Delsarte–Yudin bounds for 12 particles on the sphere S⁶ with the long-range repulsion −r³

N = 12 classical particles lie on the unit sphere in ℝ⁷, and r is the chord between two. The energy E sums −r³ over all 66 pairs, and E₀ is its minimum. Particles may coincide.

Bounds are rounded outwards (lower ones down, upper ones up) after allowing for numerical error, which can move even a round value. Gaps and the slack on the trial come from the printed bounds.

With t = x·y = 1 − r²/2, a pair has f(t) = −(2 − 2t)^(3/2). The zonal polynomials of S⁶ are P₁ = t, P₂ = (7t² − 1)/6, P₃ = (3t³ − t)/2, P₄ = (33t⁴ − 18t² + 1)/16, P₅ = (143t⁵ − 110t³ + 15t)/48, … By the addition theorem, each structure factor S_k = 1 + (1/6) Σ_pairs P_k(t) is a sum of squares. For h = Σ c_k P_k,
E = 72 c₀ − 6 h(1) + Σ_pairs (f − h) + 6 Σ_(k≥1) c_k S_k,
so E₀ ≥ 72 c₀ − 6 h(1) if h ≤ f and c₁, c₂, … ≥ 0. Numerically f = −2.98 + 4.18 P₁ − 0.948 P₂ − 0.142 P₃ − 0.0480 P₄ − 0.0217 P₅ − 0.0115 P₆ + … The negative P₂ term rules out h = f.

Linear programs find h, and interval arithmetic proves h ≤ f. The dual optimum (uncertified) gives a particle w partners at each contact point t, and its first negative S_k shows the least degree worth trying next.
degree | t (w) with w ≥ 0.01 | f(t) | lower bound | next S_k ≤ −0.002 (k ≤ 14) | seconds
1 | −1 (6), 1 (5) | −8, 0 | −288.000001 | – | 0.02

The best of 300 descents puts the particles on 2 sites, to within r = 0.02: 2 sites holding 6. Pairs of sites lie at t = −1 (×1). Its S_k start 0, 12, 0, 12, 0, 12. Its verified energy gives −288.000001 ≤ E₀ ≤ −287.999999. Random positions average −196.92, so the correlation energy (the amount that the upper bound saves) is 91.08. Relative to the correlation energy, the gap is under 0.0001% at degree 1.

A short certificate is exactly
h = −4.0001 + 4 P₁,
with h ≤ f proved on 17 subintervals. It has h(1) = −0.0001 against f(1) = 0, so E₀ ≥ −288.00660. Its slack on the trial is 0.00660. From unrounded values, the S_k supply under 0.1% of that. The table shares out the rest, assigning the trial's pairs to the nearest local minimum of f − h.
t | P₁ | f | h | pairs | share of slack
−1 | −1 | −8.0000 | −8.0001 | 36 | 54.5%
1 | 1 | 0 | −0.0001 | 30 | 45.5%

The same h gives E₀ ≥ −2.00005N² + 0.00005N for every N.
N | lower | trial's sites × occupancy | upper
10 | −200.00450 | 2×5 | −199.99999
11 | −242.01 | 1×6 + 1×5 | −239.99
12 | −288.00660 | 2×6 | −287.999999
13 | −338.01 | 1×7 + 1×6 | −335.99
14 | −392.00910 | 2×7 | −391.99999

Must particles come close? If all pairs have r ≥ r₀, h ≤ f is only needed there, and degree 14 gives E ≥ −287.9643 for r₀ = 0.02. That exceeds the upper bound, so every ground state has a pair with r < 0.02.